Handy–Bessis bounds for the potential −2r³ + r⁴ (three dimensions, ℓ = 1)

A particle in three dimensions has H = p² + V(r), with V = −2r³ + r⁴ and ħ = 2m = 1. Its angular momentum is ℓ = 1. Bound the lowest level of this sector, E₀.

Bounds, including derived ones, are rounded outwards (lower ones down, upper ones up). Widths and widening factors come from the printed numbers, and keep two significant digits.

The reduced radial function u obeys −u″ + Uu = Eu, with U = 2r⁻² − 2r³ + r⁴, and vanishes at the origin like r². The lowest state has no node, so μₜ = ∫rᵗ Gu dr, with G = r², are the moments of a positive measure. For a test function Gh, (H − E)Gh = GR with
  R = −h″ − 4r⁻¹h′ + (r⁴ − 2r³ − E)h.
At E = E₀, ∫GRu dr = 0. Taking h = rᵗ gives
  μₜ₊₄ − 2μₜ₊₃ − Eμₜ − t(t + 3)μₜ₋₂ = 0
With μ₀ = 1, in terms of E, μ₁, μ₋₁, μ₂ and μ₃,
  μ₄ = E + 2μ₃
  μ₅ = 2E + Eμ₁ + 4μ₋₁ + 4μ₃
  μ₆ = 10 + 4E + 2Eμ₁ + 8μ₋₁ + Eμ₂ + 8μ₃
  μ₇ = 20 + 8E + 18μ₁ + 4Eμ₁ + 16μ₋₁ + 2Eμ₂ + 16μ₃ + Eμ₃

Their Hankel matrix must be positive, also when weighted by r⁻¹. For instance,
  μ₂μ₄ − μ₃² = Eμ₂ + 2μ₂μ₃ − μ₃² ≥ 0
  μ₃μ₅ − μ₄² = −E² − 2Eμ₃ + Eμ₁μ₃ + 4μ₃μ₋₁ ≥ 0
Where that fails, some h has R > 0, which the integral above forbids at E₀. At E = 0.5,
  h = r² − 6r + 9.2
  h′ = 2r − 6
  h″ = 2
  R = r⁶ − 8r⁵ + 21.2r⁴ − 18.4r³ − 0.5r² + 3r − 14.6 + 24r⁻¹
R is positive for r > 0, with minimum 0.35 at r ≈ 1.65. As h > 0 too, the local energy E + R/h exceeds E, and E₀ > 0.5 (Barta).
At E = 2.6,
  h = r⁴ − 9r³ + 27r² − 27r + 0.16
  h′ = 4r³ − 27r² + 54r − 27
  h″ = 12r² − 54r + 54
  R = r⁸ − 11r⁷ + 45r⁶ − 81r⁵ + 51.56r⁴ + 23.08r³ − 98.2r² + 232.2r − 270.416 + 108r⁻¹
R is positive for r > 0, with minimum 0.22 at r ≈ 1.01. Here h changes sign at r ≈ 0.00596 and 2.61. Kept only where h < 0, so that hR < 0, the test function is a trial state of energy below E, so E₀ < 2.6.
The table has the best bounds found as more moments are used, each with an exactly checked h. Diagonalization guides the search for E. The interval's width is relative to the first excitation energy in this sector, E₁ − E₀ ≈ 6.00.

moments up to | matrix size | E₀ | width | seconds
r⁴ | 3 | ≥ −1.7 | — | 0.05
r⁶ | 4 | ≥ 0.8 | — | 0.05
r⁸ | 5 | [1.1, 2.4] | 0.22 | 0.07
r¹⁰ | 6 | [1.74, 2.25] | 0.085 | 0.09
r¹² | 7 | [1.79, 1.921] | 0.022 | 0.1
r¹⁴ | 8 | [1.870, 1.903] | 0.0055 | 0.1
r¹⁶ | 9 | [1.875, 1.8835] | 0.0014 | 0.2
r²⁰ | 11 | [1.88043, 1.88089] | 7.7×10⁻⁵ | 0.3
r²⁴ | 13 | [1.880705, 1.880729] | 4.0×10⁻⁶ | 0.3
r²⁸ | 15 | [1.8807189, 1.88072003] | 1.9×10⁻⁷ | 0.5

With moments up to r¹⁰: leaving out the matrix weighted by r⁻¹ widens the interval to [1.2, 148.6], by a factor of 290. Any positive factor may multiply both the measure and the test function, which changes the recursion. With moments up to r¹⁰, and factors scaled to the diagonalized state's size:

factor | E₀ | width
exp(−0.7r) | [1.55, 2.05] | 0.083
exp(−2r) | [1.70, 2.35] | 0.11
exp(−4r) | [1.1, 2.15] | 0.18
exp(−0.2r²) | [1.68, 1.96] | 0.047
exp(−0.5r²) | [1.841, 2.00] | 0.027
exp(−1.3r²) | [1.843, 2.32] | 0.080

With the factor exp(−0.5r²),
  R = −h″ + (2r − 4r⁻¹)h′ + (r⁴ − 2r³ − r² + 5 − E)h
  μₜ₊₄ − 2μₜ₊₃ − μₜ₊₂ + [(2t + 5) − E]μₜ − t(t + 3)μₜ₋₂ = 0
At E = 1.82,
  h = r⁶ − 6r⁵ + 11r⁴ − 9r³ + 9r² − r + 17.3
  h′ = 6r⁵ − 30r⁴ + 44r³ − 27r² + 18r − 1
  h″ = 30r⁴ − 120r³ + 132r² − 54r + 18
  R = r¹⁰ − 8r⁹ + 22r⁸ − 25r⁷ + 31.18r⁶ − 89.08r⁵ + 79.28r⁴ + 123.78r³ − 260.68r² + 156.82r − 34.986 + 4r⁻¹
R is positive for r > 0, with minimum 0.31 at r ≈ 0.981. Also h > 0, so E₀ > 1.82.
At E = 2.05,
  h = r⁶ − 14r⁵ + 70r⁴ − 150r³ + 150r² − 87r − 14
  h′ = 6r⁵ − 70r⁴ + 280r³ − 450r² + 300r − 87
  h″ = 30r⁴ − 280r³ + 840r² − 900r + 300
  R = r¹⁰ − 16r⁹ + 97r⁸ − 276r⁷ + 394.95r⁶ − 418.3r⁵ + 722.5r⁴ − 667.5r³ − 903.5r² + 2269.35r − 1541.3 + 348r⁻¹
R is positive for r > 0, with minimum 0.71 at r ≈ 2.21. Here h changes sign at r ≈ 2.79, so E₀ < 2.05.

moments up to | E₀ with this factor | width | seconds
r⁴ | ≥ 0.5 | — | 0.04
r⁶ | [0.8, 3.0] | 0.37 | 0.06
r⁸ | [1.54, 2.23] | 0.12 | 0.08
r¹⁰ | [1.841, 2.00] | 0.027 | 0.08
r¹² | [1.853, 1.887] | 0.0057 | 0.1
r¹⁴ | [1.8794, 1.887] | 0.0013 | 0.2
r¹⁶ | [1.8797, 1.88112] | 2.4×10⁻⁴ | 0.2
r²⁰ | [1.880698, 1.880750] | 8.7×10⁻⁶ | 0.3
r²⁴ | [1.88071921, 1.8807211] | 3.2×10⁻⁷ | 0.4

Together, these bounds put E₀ in [1.88071921, 1.88072003]. E₀ is concave in the coefficient of r³ in V, with slope ⟨r³⟩. The same method gives E₀ ≥ 1.6163668 at −2.06 and E₀ ≥ 2.1334702 at −1.94. The chords to E₀ ≤ 1.88072003 at −2 put ⟨r³⟩ in [4.21, 4.41], and diagonalization gives 4.31.

Let E* be the lowest level for ℓ = 2. With test functions r³ exp(−0.5r²) h,
  R = −h″ + (2r − 6r⁻¹)h′ + (r⁴ − 2r³ − r² + 7 − E)h
  μₜ₊₄ − 2μₜ₊₃ − μₜ₊₂ + [(2t + 7) − E]μₜ − t(t + 5)μₜ₋₂ = 0
  μ₄ = −7 + E + μ₂ + 2μ₃
  μ₅ = −14 + 2E − 9μ₁ + Eμ₁ + 6μ₋₁ + 2μ₂ + 5μ₃
  μ₆ = −21 + 5E − 18μ₁ + 2Eμ₁ + 12μ₋₁ − 6μ₂ + Eμ₂ + 12μ₃
At E = 3.6,
  h = r⁴ − 7.5r³ + 18r² − 16.5r + 10.2
  h′ = 4r³ − 22.5r² + 36r − 16.5
  h″ = 12r² − 45r + 36
  R = r⁸ − 9.5r⁷ + 32r⁶ − 45r⁵ + 36.6r⁴ − 74.4r³ + 87r² + 90.9r − 217.32 + 99r⁻¹
R is positive for r > 0, with minimum 0.099 at r ≈ 1.87. Also h > 0, so E* > 3.6.
At E = 3.93,
  h = r⁶ − 12r⁵ + 55r⁴ − 122r³ + 143r² − 91.02r + 11.6
  h′ = 6r⁵ − 60r⁴ + 220r³ − 366r² + 286r − 91.02
  h″ = 30r⁴ − 240r³ + 660r² − 732r + 286
  R = r¹⁰ − 14r⁹ + 78r⁸ − 220r⁷ + 347.07r⁶ − 411.86r⁵ + 593.49r⁴ − 438.72r³ − 980.59r² + 2466.5286r − 1966.388 + 546.12r⁻¹
R is positive for r > 0, with minimum 0.043 at r ≈ 2.24. Here h changes sign at r ≈ 0.164 and 3.04, so E* < 3.93.
Moments up to r²⁴ put E* in [3.8463157, 3.8463170], and E* − E₀ in [1.96559567, 1.96559779].